9 repelling beads joined by 12 springs

Classical beads a to i move in a plane. Each of the springs ab, ai, bc, be, bh, cd, cf, de, dg, di, ef, gh has the energy r²/2, and each of the 36 pairs of beads adds 1/r², r being their distance. Springs can cross. Enclose the lowest energy E₀.

Bounds are rounded outwards (lower ones down, upper ones up), the best c down, and energies in other dimensions up. Unless stated otherwise, gaps come from the printed bounds.

For any w > 0, 1/r² ≥ m(w) − wr²/2 with m = √(2w), and equality at w = 2/r⁴. Giving each pair a weight w leaves Σ m(w) plus a quadratic form in the positions, with the matrix Ω = L − L(w), where L is the springs' graph Laplacian and L(w) that of the weights. So Ω ⪰ 0 proves E₀ ≥ Σ m(w).

Equal weights. The degrees are 2, 4, 3, 4, 3, 2, 2, 2, 2, and det(λ − L) = λ(λ − 1)²(λ − 2)(λ − 3)³(λ − 5)(λ − 6). Its lowest nonzero root, 1, must cover the eigenvalue 9w of L(w), so w = 0.1111 (rounded down) and E₀ ≥ 16.96.

Paths. There are 12, 18, 6 pairs at graph distances D = 1, 2, 3. Try w = c/D⁴. By Cauchy–Schwarz a pair's r² is at most D times the sum of r² along a shortest path, so it loads each spring there by c/D³, shared equally among such paths. The loads, divided by c, are
ab bh dg di: 1 + 4/8 + 2/27 = 1.5741
bc be cd de: 1 + (10/3)/8 + 1/27 = 1.4537
ai gh: 1 + 2/8 + 1/27 = 1.287
cf ef: 1 + (4/3)/8 + 2/27 = 1.2407
Loads up to 1 keep Ω ⪰ 0, so c ≈ 0.6353. The unrounded c gives m ≈ 1.1272, 0.2818, 0.1252 and E₀ ≥ 19.35. Testing Ω directly allows c = 0.7409, for 20.89.

Free weights. E is convex in the Gram matrix of the beads, so its minimum in 8 dimensions is easy to find, and its unrounded distances give the best w, here rounded down.
pairs | D | r | w | m | r in 2D
ab bh dg di | 1 | 1.421 | 0.49 | 0.9899 | 1.35–1.83
ai gh | 1 | 1.308 | 0.684 | 1.1696 | 1.20
bc be cd de | 1 | 1.393 | 0.53 | 1.0296 | 1.15–1.66
cf ef | 1 | 1.298 | 0.705 | 1.1874 | 1.26
ac ae cg ch ci eg eh ei | 2 | 2.269 | 0.0753 | 0.3881 | 2.16–3.00
ad bg bi dh | 2 | 2.030 | 0.117 | 0.4837 | 1.34–2.40
ah gi | 2 | 2.317 | 0.0694 | 0.3726 | 2.49
bd | 2 | 1.606 | 0.3 | 0.7746 | 1.14
bf df | 2 | 2.120 | 0.0989 | 0.4447 | 2.32
ce | 2 | 1.439 | 0.465 | 0.9644 | 1.26
af fg fh fi | 3 | 3.075 | 0.0223 | 0.2112 | 3.42–3.64
ag hi | 3 | 2.660 | 0.0399 | 0.2825 | 1.39–3.44
Ω has the diagonal 0.427, 1.327, 0.469, 1.327, 0.469, 0.303, 0.427, 0.427, 0.427, and exact elimination finds only the positive pivots 0.427, 0.718, 0.254, 0.764, 0.008, 0.001, 0.008, 0.001. So E₀ ≥ 22.61. Weights of 14 digits (<0.01 s) give 22.63, and with the best of 150 descents in 2D,
22.63 ≤ E₀ ≤ 24.61.

Relative to the upper bound, the gap is 31% with equal weights, 21% with paths, 15% with the best c and 8.0% with free weights. The relaxed optimum spans 4 dimensions (numerically), with Σx² = 8.00, 5.37, 3.00, 1.04 along its principal axes. The trial has Σx² = 12.2, 8.31. Of the gap, from unrounded values, 7.8% is the quadratic form Ω, and the tangents lose 92.2%, led by the rows of ad (20.9%), ag (16.0%) and bc (14.3%). The best energies found in 1D (37.29) and in 3D (22.78) obey the same bound.